Chiral XY chain with a biquadratic coupling in the potential 1.5(1 − cos x) + 0.2(1 − cos 2x)

An infinite classical chain has planar spins at angles xᵢ, and H = Σ [W(xᵢ₊₁ − xᵢ) + V(xᵢ)], with W(d) = 1 − cos(d − a) + 0.2(1 − cos 2d) and V(x) = 1.5(1 − cos x) + 0.2(1 − cos 2x). Bound the least energy per site, E₀, over all configurations and mean twists, for a = 45°, 55°, 95°, 110°, 140° and 155°.

Bounds are rounded outwards (lower ones down, upper ones up). Gaps come from the printed bounds.

Give the link from x to y the energy W(y − x) + (V(x) + V(y))/2 + u(y) − u(x). For any bounded u the last two terms telescope, so the cheapest link bounds E₀ from below. The symmetry (x, y) → (−y, −x) allows an odd u, so take u = Σ bₘ sin mx, with m = 1 to n. A linear program chooses the bₘ, and interval arithmetic on a refined grid, with a bound on the curvature between its points, proves each minimum. By periodicity only |y − x − a| ≤ π matters.

For a = 45°, the trial state, from a search of periodic ones, has every x = 0°. It gives E₀ ≤ 0.29290. With u = 0 a cheapest link runs from about −10° to 10°, and changes sin x by 0.35, which a chain cannot do on average. Percentages are relative to the upper bound.

n | bₘ | lower bound | gap
0 | – | 0.175 | 40%
1 | 0.7 | 0.29288 | 0.0068%

For a = 55°, the trial state has every x = 0°. It gives E₀ ≤ 0.42643. With u = 0 a cheapest link runs from about −12° to 12°, and changes sin x by 0.42.

n | bₘ | lower bound | gap
0 | – | 0.258 | 39%
1 | 0.8 | 0.42632 | 0.026%

For a = 95°, the trial state has every x = 0°. It gives E₀ ≤ 1.08716, while states with mean steps of 51.4° and 60° lie 21% and 25% higher (such comparisons use unrounded energies, and omit rivals with periods over 7 sites, which can lie closer or slightly lower). With u = 0 a cheapest link runs from about −21° to 21°, and changes sin x by 0.72.

n | bₘ | lower bound | gap
0 | – | 0.728 | 33%
1 | 0.8536 | 1.07941 | 0.71%
2 | 0.86, 0.07 | 1.08715 | 0.00092%

For a = 110°, the trial state has every x = 0°. It gives E₀ ≤ 1.34203, while states with mean steps of 51.4° and 60° lie 7.7% and 9.0% higher. With u = 0 a cheapest link runs from about −25° to 25°, and changes sin x by 0.85.

n | bₘ | lower bound | gap
0 | – | 0.946 | 30%
1 | 0.62 | 1.2950 | 3.5%
2 | 0.60, 0.17 | 1.34202 | 0.00075%

For a = 140°, the trial state takes x = 18.5°, 180°, 341.5° and repeats 360° further on, a mean step of 120°. It gives E₀ ≤ 1.60837, while states with mean steps of 144° and 102.9° lie 1.2% and 1.3% higher. With u = 0 a cheapest link runs from about −51° to 51°, and changes sin x by 1.6.

n | bₘ | lower bound | gap
0 | – | 1.392 | 13%
1 | 0.191 | 1.60563 | 0.17%

For a = 155°, the trial state takes x = 0°, 180° and repeats 360° further on, a mean step of 180°. It gives E₀ ≤ 1.59370, while states with mean steps of 154.3° and 144° lie 0.18% and 0.63% higher. With u = 0 a cheapest link runs from about −146° to 12°, and changes sin x by 0.77.

n | bₘ | lower bound | gap
0 | – | 1.5168 | 4.8%
1 | 0.1 | 1.5459 | 3.0%
2 | 0.084, −0.063 | 1.5671 | 1.7%
3 | 0.1652, −0.1059, −0.0389 | 1.5816 | 0.76%
5 | not listed | 1.59067 | 0.19%

The lower bounds took 3 s.